70 bosons on Haldane's sphere at 2l = 12 with V₀ and V₂ repulsion

N = 70 bosons share the 13 orbitals of one Landau level on a sphere, a finite shell with l = 6. That is the value 2l = (1/5) N − 2 of the Read–Rezayi ν = 5 state. With n_m the number of pairs of angular momentum 2l − m (m even), and Haldane's pseudopotentials V_m as coefficients,
H = n₀ + 0.25 n₂.
Bound the ground-state energy E.

Bounds are rounded outwards (lower ones down, upper ones up), and the certificate's constant down. Gaps come from the printed numbers.

The 7 numbers n_m ≥ 0 sum to 2415. Spread evenly over the pair states they give 802.79, the mean energy of all 8.3×10¹³ states. The occupations 14 0 0 0 0 0 42 0 0 0 0 0 14 of the L_z orbitals give E ≤ 605.11. An unrestricted condensate (50 ms) gives E ≤ 612.87. Gaps to the best upper bound are given as shares of the 197.68 gained below that mean.

Minimizing ⟨H⟩ over mean n_m, under conditions that every state obeys, bounds E from below. The rank-k density multipole has the square G_k = 70 + 2 Σ R_k(m) n_m ≥ 0, where the 6j symbol in R_k(m) = 13(−1)^m{6 6 12−m; 6 6 k} makes it a polynomial in x = (12 − m)(13 − m)/84 − 1: R₁ = x, R₂ = (84 x² + x − 28)/55.
With G₁ alone, the minimum 171.31 has n₂ ≈ 685.26 and n₄ ≈ 1729.74, where R₁ ≈ 0.310, −0.143 and G₁ = 0. Dually, with rounded multipliers, every V_m ≥ 0.0789 + 0.5526 R₁, and Σ R_k n_m ≥ −35, so E ≥ 2415·0.0789 − 35·0.5526 ≥ 171.20.
With G₁ and G₂ alone, the minimum 461.23 has n₀ = 245/23, n₂ ≈ 1802.35 and n₁₂ = 602, where R₂ ≈ 0.629, −0.357, 1.000 and G₁ = G₂ = 0. Dually, again with rounded multipliers, every V_m ≥ 0.2059 + 0.6216 R₁ + 0.4156 R₂, so E ≥ 2415·0.2059 − 35·1.0372 ≥ 460.94.
With G₁, …, G₃ alone, the minimum 567.47 has n₀ ≈ 501.88, n₂ ≈ 262.38, n₄ ≈ 1288.40 and n₁₂ ≈ 362.34, where R₃ ≈ 0.393, −0.429, 0.188, −1.000 and G₁ = G₂ = G₃ = 0.
With G₁, …, G₅ alone, the minimum 572.30 has n₀ ≈ 467.50, n₂ ≈ 419.24, n₄ ≈ 1077.66, n₈ ≈ 41.37 and n₁₀ ≈ 409.23, where R₅ ≈ 0.092, 0.334, −0.178, 0.443, −0.110 and G₁ = G₂ = G₃ = G₅ = 0.
Each row gives the bound, and the multipole that its minimum violates most, both from unrounded n_m.
conditions | E ≥ | gap | worst multipole | time
G_k, k ≤ 1 | 171.31 | 219% | G₂ = −2082 | <1 ms
G_k, k ≤ 2 | 461.23 | 73% | G₃ = −2671 | <1 ms
G_k, k ≤ 3 | 567.47 | 19% | G₅ = −844 | <1 ms
G_k, k ≤ 4 | 567.47 | 19% | G₅ = −844 | <1 ms
G_k, k ≤ 5 | 572.30 | 17% | G₆ = −404 | <1 ms
G_k, k ≤ 6 | 575.41 | 15% | all ≥ 0 | <1 ms

A rounded certificate for the full linear program subtracts
0.2675 G₁ + 0.195 G₂ + 0.051 G₃ + 0.0111 G₅ + 0.0077 G₆
from H, leaving the constant −37.261000 and pair energies ≥ 0.253637. So E ≥ 2415·0.253637 − 37.261000 ≥ 575.27. The best trial state's excess of 29.84 over that sits, by unrounded values, in G₁ (41%), G₂ (28%), n₆ (12%), G₃ (10%) and G₆ (6%), with the other 3% in smaller terms. The unrounded certificate, which isn't printed, proves the stronger 575.41.

In all, 575.41 ≤ E ≤ 605.11, with the lower bound from the unrounded certificate.

The mean n_m at each optimum, and the structure factor from all the unrounded n_m (uncertified):
m | x | spread evenly | linear program | best trial
0 | 0.86 | 663.46 | 457.08 | 469.99
2 | 0.31 | 557.31 | 473.35 | 540.49
4 | −0.14 | 451.15 | 986.32 | 793.00
6 | −0.50 | 345.00 | 0 | 190.38
8 | −0.76 | 238.85 | 250.99 | 145.70
10 | −0.93 | 132.69 | 85.29 | 179.06
12 | −1.00 | 26.54 | 161.97 | 96.38
G_k/70 for k = 1, …, 12, linear program: 0, 0, 0, 16.04, 0, 0, 2.77, 19.26, 4.19, 8.13, 0.62, 8.72.
Best trial: 0.66, 0.61, 0.84, 12.86, 0.96, 3.20, 5.46, 11.41, 7.76, 6.95, 2.00, 8.08.

Adding ⟨H⟩ ≤ 605.11 and extremizing each quantity proves that every ground state has 372.82 ≤ ⟨n₀⟩ ≤ 521.18, 335.75 ≤ ⟨n₂⟩ ≤ 929.13, ⟨G₄⟩ ≤ 1153.29 and G₁ ≤ 111.1. As L(L + 1) = 42 G₁, its angular momentum is L ≤ 67, out of a possible 420.